The saturation field of a spin-(½, 3/2) Heisenberg strip with two sites and two triangles per cell

Each cell n ∈ ℤ has spins aₙ and bₙ of lengths ½ and 3/2 (ħ = 1), and

H = H₀ − h Sᶻ_total, with H₀ = Σₙ [aₙ·bₙ + bₙ·aₙ₊₂ + aₙ·aₙ₊₁ + aₙ·aₙ₊₂].

Bracket h_sat, the least h at which the polarized state is a ground state.

Upper bounds are rounded up.

The polarized state has ⟨H₀⟩ = 2 × 3/4 + 2 × 1/4 = 2 per cell. A magnon (one spin lowered by a step) of momentum k costs an eigenvalue of h + T, where the Hermitian matrix T has

T_aa = −5 + cos k + cos 2k, T_bb = −1, T_ab = 0.5√3 (1 + e^(−2ik)).

With u = cos k, det(h + T) = h² + 2u²h + uh − 7h − 5u² − u + 6. This is h(h − 4) at k = 0 and h² − 6h + 2 at k = π. Over all k, the largest root in h occurs at k ≈ 0.615π. Below it a magnon lowers the energy, so h_sat ≥ h₁ = (69 + √889)/16 ≈ 6.176006.

For each spin let ν = s − Sᶻ and β = S⁺/√(2s). Then, summing the quadratic form over sites, H = const + β†(h + T)β + V, with

V = Σₙ [ν(aₙ)ν(bₙ) + ν(bₙ)ν(aₙ₊₂) + ν(aₙ)ν(aₙ₊₁) + ν(aₙ)ν(aₙ₊₂) + (h − 1) ν(bₙ)(ν(bₙ) − 1)/3].

Every part is nonnegative at h₁, so h_sat = h₁ exactly.

For comparison, H is the sum of the translates of

K = (1/2) (a₁·b₁ + a₂·b₂ + a₁·a₂ + a₂·a₃) + b₁·a₃ + a₁·a₃ − h[(1/3) (aᶻ₁ + aᶻ₂ + aᶻ₃) + (1/2) (bᶻ₁ + bᶻ₂)],

whose polarized state lies below all its states with 1, 2, 3 and 4 magnons beyond h ≈ 7.9193, 5.433, 3.789 and 2.602 respectively (no larger number needs more than the highest of these), so h_sat ≤ 7.920. Adding to K the best terms that cancel between translates gives 6.17601.

With coupling g on aₙ·aₙ₊₂, the cluster b₁…a₄ confirms each h₁ as h_sat to 0.00001:

g | h₁ | reached at
−1 | 3 + √7 ≈ 5.6458 | k = π
0.25 | 3 + √7 ≈ 5.6458 | k = π
0.5 | 3 + √7 ≈ 5.6458 | k = π
1.5 | (109 + √3769)/24 ≈ 7.0997 | k ≈ 0.564π
2 | 8.0699 | k ≈ 0.545π
3 | 10.0441 | k ≈ 0.528π